Ising model on the pyrochlore lattice, with J₁, J₂, J₃, J₃′, J₄ and J₆

The infinite pyrochlore lattice has sites (0,0,0), (1,1,0), (1,0,1), (0,1,1), repeated with periods (2,2,0), (2,0,2) and (0,2,2), with metric R² = x² + y² + z². Each site has a spin σ = ±1, and H = Σ J σᵢσⱼ, counting each pair once, with couplings labelled by symmetry class.

class | R² | example | pairs per site
1 | 2 | (0,0,0) to (1,1,0) | 3
2 | 6 | (0,0,0) to (2,−1,1) | 6
3 | 8 | (0,0,0) to (−2,2,0), no site at its midpoint | 3
3′ | 8 | (0,0,0) to (2,2,0), a site at its midpoint | 3
4 | 10 | (0,0,0) to (−3,1,0) | 6
6 | 16 | (0,0,0) to (4,0,0) | 3

Bound the ground-state energy per site, E₀, for (J₁, J₂, J₃, J₃′, J₄, J₆) = (8, −1, −2, 2, −2, 1) and (5, 1, 5, 4, 4, 3).

With spatial averages C = ⟨σᵢσⱼ⟩, the energy per site is E = 3J₁C₁ + 6J₂C₂ + 3J₃C₃ + 3J₃′C₃′ + 6J₄C₄ + 3J₆C₆. An inequality that holds in every state of a small cluster can be averaged over all the cluster's symmetry images. That makes it a linear constraint on these moments in any configuration, periodic or not. Below, a, b, c, … are the values on a cluster's sites, in order, and brackets give the classes of their pairs. Each step adds a constraint that the last optimum violates, and minimizes E again. The steps were picked from a wider search, with the final certificate known.

For (8, −1, −2, 2, −2, 1), E = 24C₁ − 6C₂ − 6C₃ + 6C₃′ − 12C₄ + 3C₆. Term by term, E ≥ −57 at the moments (C₁, C₂, C₃, C₃′, C₄, C₆) = (−1, 1, 1, −1, 1, −1).
On the equilateral triangle a (0,0,0), b (1,1,0), c (1,0,1) [all pairs in class 1], ⟨(a+b+c)²⟩ = 3 + 6C₁ ≥ 1, as the sum is odd, so L₁ = 1 + 3C₁ ≥ 0. It was −2 at the last optimum; now linear programming gives E ≥ −41 at (−1/3, 1, 1, −1, 1, −1).
On the triangle a (3,−1,0), b (0,0,0), c (2,2,0) [bc in class 3′; ab, ac in 4], (b+c−a)² ≥ 1 gives L₂ = 1 + C₃′ − 2C₄ ≥ 0. It was −2; now E ≥ −29 at (−1/3, 1, 1, −1, 0, −1).
On (0,0,0), (4,0,0), (2,−1,1) [ac, bc in 2; ab in 6], (a+b−c)² ≥ 1 gives L₃ = 1 − 2C₂ + C₆ ≥ 0. It was −2; now E ≥ −23 at (−1/3, 1, 1, −1, 0, 1).
On (3,−1,0), (0,0,0), (1,1,0) [bc in 1; ac in 3; ab in 4], (b+c−a)² ≥ 1 gives L₄ = 1 + C₁ − C₃ − C₄ ≥ 0. It was −1/3; now E ≥ −21 at (−1/3, 1, 2/3, −1, 0, 1).
On (0,0,0), (1,1,0), (2,2,0) [ab, bc in 1; ac in 3′], (a+b+c)² ≥ 1 gives L₅ = 1 + 2C₁ + C₃′ ≥ 0. It was −2/3; now E ≥ −19 at (−1/3, 1, 1/3, −1/3, 1/3, 1).
On a (2,−2,0), b (3,−1,0), c (0,0,0), d (1,1,0), e (1,0,1) [ab, cd, ce, de in 1; ae, be in 2; ac, bd in 3; ad, bc in 4], ⟨(c+d+e−a−b)²⟩ = 5 + 8C₁ − 4C₂ − 4C₃ − 4C₄ ≥ 1, so L₆ = 1 + 2C₁ − C₂ − C₃ − C₄ ≥ 0. It was −4/3; now E ≥ −17 at (−1/3, 0, 0, −1/3, 1/3, −1).
On a (2,1,−1), b (0,0,0), c (1,1,0), d (2,2,0), e (0,1,1) [ac, ad, bc, be, cd, ce in 1; ab, de in 2; ae, bd in 3′], ⟨(a+b+c+d+e)²⟩ = 5 + 12C₁ + 4C₂ + 4C₃′ ≥ 1, so L₇ = 1 + 3C₁ + C₂ + C₃′ ≥ 0. It was −1/3; now E ≥ −16 at (−1/3, 0, −1/6, 0, 1/2, −1).
On a (2,−2,0), b (0,0,0), c (4,0,0), d (2,2,0), e (2,0,2) [ab, cd, ce, de in 3; ac, ae, bd, be in 3′; ad, bc in 6], ⟨(a+b+c+d+e)²⟩ = 5 + 8C₃ + 8C₃′ + 4C₆ ≥ 1, so L₈ = 1 + 2C₃ + 2C₃′ + C₆ ≥ 0. It was −1/3; now E ≥ −47/3 at (−1/3, −1/9, −1/9, 1/9, 5/9, −1).
On a (3,−1,0), b (4,0,0), c (1,1,0), d (2,2,0), e (1,0,1) [ab, cd, ce in 1; ae, de in 2; ac, bd in 3; ad, bc, be in 4], ⟨(c+d+e−a−b)²⟩ = 5 + 6C₁ − 4C₃ − 6C₄ ≥ 1, so L₉ = 2 + 3C₁ − 2C₃ − 3C₄ ≥ 0. It was −4/9; now E ≥ −15 at (−1/3, 0, 0, 0, 1/3, −1).
The certificate is E + 15 = (15/2)L₆ + (3/2)L₇ + (9/4)L₈ + (3/2)L₉ + (3/4)(1 + C₆), in which no term is negative. From above, a search of periodic cells suggests σ = −1 only at (0,0,0), (1,1,0), (−2,2,0), (−1,3,0), (1,0,1), (0,1,1), (3,2,1), (2,3,1), (0,−2,2), (−2,0,2), (3,1,2), (1,3,2), (0,−1,3), (−1,0,3), (2,1,3), (1,2,3), with periods (4,4,0), (4,0,4), (0,4,4) (32-site cell). Per cell 48 of 96, 96 of 192, 0 of 96, 96 of 96, 96 of 192 and 96 of 96 pairs are antiparallel, and the moments are (0, 0, 1, −1, 0, −1), so E₀ = −15.
Relative to the ordering energy (a uniformly random configuration’s energy minus this one’s), 15, the gap went 280%, 173%, 93%, 53%, 40%, 27%, 13%, 6.7%, 4.4%, 0, and dropping one constraint reopens it to 13% (L₆), 4.4% (L₇), 5.3% (L₈) or 4.4% (L₉). The simpler choice of σ = −1 only at (0,0,0), (1,5,0), (1,0,1), (3,2,1), (2,3,1), (0,5,1), (0,2,2), (1,3,2), with periods (2,0,2), (2,4,−2), (−2,4,2) (16-site cell) has moments (−1/3, 0, −1/3, 1/3, 1/3, −1), so the certificate's nonzero terms are L₆ = 1/3, L₇ = 1/3 and L₉ = 2/3, and it lies (15/2)·(1/3) + (3/2)·(1/3) + (3/2)·(2/3) = 4 above the lower bound.

For (5, 1, 5, 4, 4, 3), E = 15C₁ + 6C₂ + 15C₃ + 12C₃′ + 24C₄ + 9C₆. With L₁ to L₉, E ≥ −47 at (−1/3, −1, −1, 1, −1, −1).
On a (2,−2,0), b (0,0,0), c (4,0,0), d (1,1,0), e (2,2,0), add these lines, whose means follow the arrows:
  bd + de → 2C₁
  ab + ce → 2C₃
  ac + be → 2C₃′
  ad + cd → 2C₄
  ae + bc → 2C₆
Over 2⁵ states the least sum is −2, so L₁₀ = 1 + C₁ + C₃ + C₃′ + C₄ + C₆ ≥ 0. It was −4/3; now E ≥ −36 at (0, −1, −1, 0, −1, 1).
On a (2,0,−2), b (2,1,−1), c (2,−2,0), d (3,−1,0), e (0,0,0), f (4,0,0), g (2,2,0), k (1,0,1), l (2,0,2), add:
  ab + bg + cd + df + ek + kl → 6C₁
  ad + bd + be + bf + bk + ck + dk + dl + gk → 9C₂
  ac + ae + ce + fg + fl + gl → 6C₃
  af + ag + cf + cl + eg + el → 6C₃′
  ak + bc + bl + de + dg + fk → 6C₄
  al + cg + ef → 3C₆
Over 2⁹ states the least sum is −4, so L₁₁ = 4 + 6C₁ + 9C₂ + 6C₃ + 6C₃′ + 6C₄ + 3C₆ ≥ 0. It was −14; now E ≥ −83/3 at (−1/3, 5/9, −1, 1/3, −1, 1).
On a (2,1,−1), b (1,2,−1), c (0,0,0), d (3,3,0), e (1,0,1), f (0,1,1), g (3,2,1), k (2,3,1), l (2,0,2), m (3,1,2), o (0,2,2), p (1,3,2), r (2,1,3), s (1,2,3), add:
  6(el + fo + gm + kp) + lr + mr + os + ps − (ce + cf + dg + dk) → 24C₁
  3(ae + ag + bf + bk) + er + fs + gr + ks + ls + ms + or + pr − (ac + ad + bc + bd) → 16C₂
  es + fr + gs + kr → 4C₃
  3(af + ak + be + bg) − (cl + co + dm + dp) → 8C₃′
  6(ek + ep + fg + fm + go + kl + lp + mo) + 3(al + am + bo + bp) → 60C₄
  2(ar + bs) → 4C₆
  3(ao + ap + bl + bm) − (cg + ck + cm + cp + cr + cs + de + df + dl + do + dr + ds) → 0, in a further class 5, with R² = 14
Over 2¹⁴ states the least sum is −28, so L₁₂ = 7 + 6C₁ + 4C₂ + C₃ + 2C₃′ + 15C₄ + C₆ ≥ 0. It was −64/9; now E ≥ −759/37 at (−1/3, 15/37, −1, 25/111, −49/111, 61/111).
On a (2,0,−2), b (3,0,−1), c (2,1,−1), d (2,−2,0), e (3,−1,0), f (0,0,0), g (4,0,0), k (1,1,0), l (2,2,0), m (2,−1,1), o (1,0,1), p (2,0,2), add:
  4(ab + ac + bg + cl + de + dm + eg + fk + fo + kl + mp + op) + 2(bc + be + ck + em + ko + mo) → 60C₁
  4(ae + ak + bd + bl + cf + cg + do + ep + fm + gm + kp + lo) + bk + bm + ce + co + eo + km → 54C₂
  13(ad + af + df + gl + gp + lp) → 78C₃
  14(ag + al + dg + dp + fl + fp) → 84C₃′
  6(am + ao + bf + bp + cd + cp + dk + ef + el + gk + go + lm) → 72C₄
  14(ap + dl + fg) → 42C₆
Over 2¹² states the least sum is −54, so L₁₃ = 9 + 10C₁ + 9C₂ + 13C₃ + 14C₃′ + 12C₄ + 7C₆ ≥ 0. It was −220/111; now E ≥ −583/29 at (−1/3, 65/87, −1, 35/261, −139/261, 191/261).
On a (2,0,−2), b (3,0,−1), c (2,1,−1), d (2,−2,0), e (3,−1,0), f (0,0,0), g (4,0,0), k (1,1,0), l (2,2,0), m (2,−1,1), o (1,0,1), p (0,1,1), r (4,1,1), s (3,2,1), t (2,3,1), u (2,0,2), v (3,1,2), w (2,1,3), add:
  2(ab + bc + de + em + ls + st + uv + vw) + ac + bg + ck + dm + eg + kl + lt + mo + ou + rs + rv + uw − 4fp → 24C₁
  ae + bd + sw + tv → 4C₂
  3(af + df + pt + pw) + 2(ad + tw) + bo + cr + ek + gl + gu + kv + mr + os → 24C₃
  2(cp + fl + fu + mp) + ag + al + ct + dg + du + mw + rt + rw → 16C₃′
  3(bu + cv + el + ms) + 2(bf + bv + cu + ef + es + lm + ps + pv) + am + ao + cd + dk + gk + go + kr + kw + lw + or + ot + tu → 40C₄
  2(au + cw + dl + fg + mt + pr) → 12C₆
  as + bt + dv + ew − (ap + dp + ft + fw) → 0, in class 5
  av + bw + ds + et − 2(fr + gp) → 0, in a further class 7, with R² = 18
Over 2¹⁸ states the least sum is −24, so L₁₄ = 6 + 6C₁ + C₂ + 6C₃ + 4C₃′ + 10C₄ + 3C₆ ≥ 0. It was −1004/261; now E ≥ −2525/159 at (289/477, −1/9, −9/53, 91/477, −299/477, −1).
On the sites of L₁₂, add:
  2(el + fo + gm + kp) + lr + mr + os + ps − (ce + cf + dg + dk) → 8C₁
  ae + ag + bf + bk + er + fs + gr + ks + ls + ms + or + pr − (ac + ad + bc + bd) → 8C₂
  es + fr + gs + kr → 4C₃
  af + ak + be + bg − (cl + co + dm + dp) → 0, in class 3′
  6(lp + mo) + 3(al + am + bo + bp) + 2(ek + ep + fg + fm + go + kl) → 36C₄
  2(ar + bs) → 4C₆
  3(ao + ap + bl + bm) − (cg + ck + cm + cp + cr + cs + de + df + dl + do + dr + ds) → 0, in class 5
Over 2¹⁴ states the least sum is −20, so L₁₅ = 5 + 2C₁ + 2C₂ + C₃ + 9C₄ + C₆ ≥ 0. It was −392/477; now E ≥ −389/25 at (33/125, −3/125, −23/375, 7/125, −13/25, −277/375).
The certificate is E + 389/25 = (12/5)L₁₀ + (23/100)L₁₁ + (3/100)L₁₂ + (9/50)L₁₃ + (141/100)L₁₄ + (39/100)L₁₅. Take σ = −1 only at (0,0,0), (1,1,0), (2,2,0), (3,3,0), (1,0,1), (0,1,1), (3,2,1), (0,3,3), with periods (2,0,2), (2,4,−2), (−2,4,2) (16-site cell). Per cell 12 of 48, 48 of 96, 32 of 48, 16 of 48, 72 of 96 and 48 of 48 pairs are antiparallel, and the moments are (1/2, 0, −1/3, 1/3, −1/2, −1), so −389/25 ≤ E₀ ≤ −29/2. The gap, (23/100)·1 + (3/100)·(11/6) + (9/50)·(4/3) + (141/100)·(1/3) + (39/100)·(1/6) = 53/50, comes from L₁₁ = 1, L₁₂ = 11/6, L₁₃ = 4/3, L₁₄ = 1/3 and L₁₅ = 1/6. The search did not close it.
Relative to the ordering energy, 29/2, the gap went 224%, 148%, 91%, 41%, 39%, 9.5%, 7.3%, and dropping one constraint widens it to 9.6% (L₁₀), 12% (L₁₁), 7.9% (L₁₂), 8.2% (L₁₃), 39% (L₁₄) or 9.5% (L₁₅). The simpler choice of σ = −1 only where x + y − z ≡ 0, 6 mod 8 (8-site cell) has moments (1/2, 0, 0, 0, −1/2, −1), so the certificate's nonzero terms are L₁₁ = 1, L₁₂ = 3/2, L₁₃ = 1, L₁₄ = 1 and L₁₅ = 1/2, and it lies (23/100)·1 + (3/100)·(3/2) + (9/50)·1 + (141/100)·1 + (39/100)·(1/2) = 103/50 above the lower bound.

The searches whose results were kept took 2 s.